Two strictly correlated electrons in a spherical harmonic dot

In continuous three-dimensional space, two electrons have the angle-averaged density ρ of oscillator orbitals of unit length. By radial nodes and angular momentum, the occupations are 1 in (0, 0) and 1 in (1, 0). Pairs at distance d repel with w = 1/d. V is the least mean repulsion of any plan, a joint distribution of the two positions with density ρ.

Bounds on the repulsion are rounded outwards (lower ones down, upper ones up). Percentages come from the printed numbers, and the most that a wavefunction can save is rounded up.

The distance is at most r₁ + r₂, with equality on opposite sides of the centre. Its mean is therefore at most ∫rρ ≈ 1·1.128 + 1·1.693 = 2.821, and as w is falling and convex, V ≥ w(∫rρ) ≥ 0.354. Placing the second electron at −r₁ gives V ≤ ∫ρ/(4r) ≤ 0.518. Convexity also makes it best to match small radii with large ones, since swapping partners brings two distances closer together whenever one pair has both larger radii. With N(r) the mean number within r, the optimal plan has N(r₁) = t and N(r₂) = 2 − t, for t uniform in (0, 1). The two radii meet at r = 1.35.

To bound its energy, cut t into K equal slices. Since w is convex, a pair's mean repulsion in a slice is at least w at its mean distance (Jensen), and at most the chord of w there, drawn across all distances that the positions' ranges allow (w at the least, if they are unbounded). For K = 5, with the chords from unrounded radii:
t | inner radius | outer radius | mean distance | repulsion ≥ | ≤
0 to 0.2 | 0 to 0.521 | 2.38 to ∞ | 0.378 + 2.68 | 0.327 | 0.420
0.2 to 0.4 | 0.521 to 0.709 | 2.09 to 2.38 | 0.618 + 2.23 | 0.351 | 0.354
0.4 to 0.6 | 0.709 to 0.886 | 1.86 to 2.09 | 0.7971 + 1.975 | 0.360 | 0.363
0.6 to 0.8 | 0.886 to 1.09 | 1.62 to 1.86 | 0.985 + 1.74 | 0.366 | 0.370
0.8 to 1 | 1.09 to 1.35 | 1.35 to 1.62 | 1.22 + 1.49 | 0.369 | 0.374

Averaging over the slices, with the last upper bound standing for V in gap/V:
K | V ≥ | V ≤ | gap/V | time
1 | 0.354 | 0.741 | 109% | <0.01 s
2 | 0.354 | 0.446 | 26% | <0.01 s
5 | 0.3546 | 0.3762 | 6.1% | 0.02 s
20 | 0.35528 | 0.35800 | 0.77% | 0.05 s
100 | 0.35531 | 0.35563 | 0.090% | 0.3 s
500 | 0.355321 | 0.355361 | 0.011% | 1 s

The dual certificate is the Kantorovich potential u, with u′(r) = w′(r + f), where f is the partner's radius, and u(∞) = 0. Then u(r₁) + u(r₂) − w(d) is greatest on the plan, where it equals 0.687, so V = ∫ρu − 0.687. Uncertified values:
r | N(r) | f | w(r + f) | u(r) | u(f)
0.18 | 0.011 | 3.16 | 0.299 | 0.674 | 0.312
0.31 | 0.051 | 2.80 | 0.322 | 0.662 | 0.347
0.46 | 0.146 | 2.49 | 0.339 | 0.645 | 0.381
0.62 | 0.300 | 2.22 | 0.352 | 0.626 | 0.413
0.75 | 0.447 | 2.037 | 0.359 | 0.610 | 0.436
0.89 | 0.604 | 1.855 | 0.364 | 0.591 | 0.460
1 | 0.717 | 1.724 | 0.367 | 0.577 | 0.478
1.2 | 0.889 | 1.50 | 0.370 | 0.549 | 0.508
1.4 | 1.035 | 1.30 | 0.370 | 0.522 | 0.535
1.7 | 1.263 | 1.02 | 0.368 | 0.481 | 0.574
2.1 | 1.605 | 0.705 | 0.357 | 0.428 | 0.615
2.5 | 1.858 | 0.455 | 0.338 | 0.380 | 0.646

Two independent electrons with this density would repel by half the Hartree energy, 0.6514. Keeping one inside r = 1.35 and one outside, at random angles, gives the outer one's ⟨1/r⟩ = 0.5162, which gains 46% of the possible saving. No wavefunction with this density can save more than 45.5% of the 0.6514.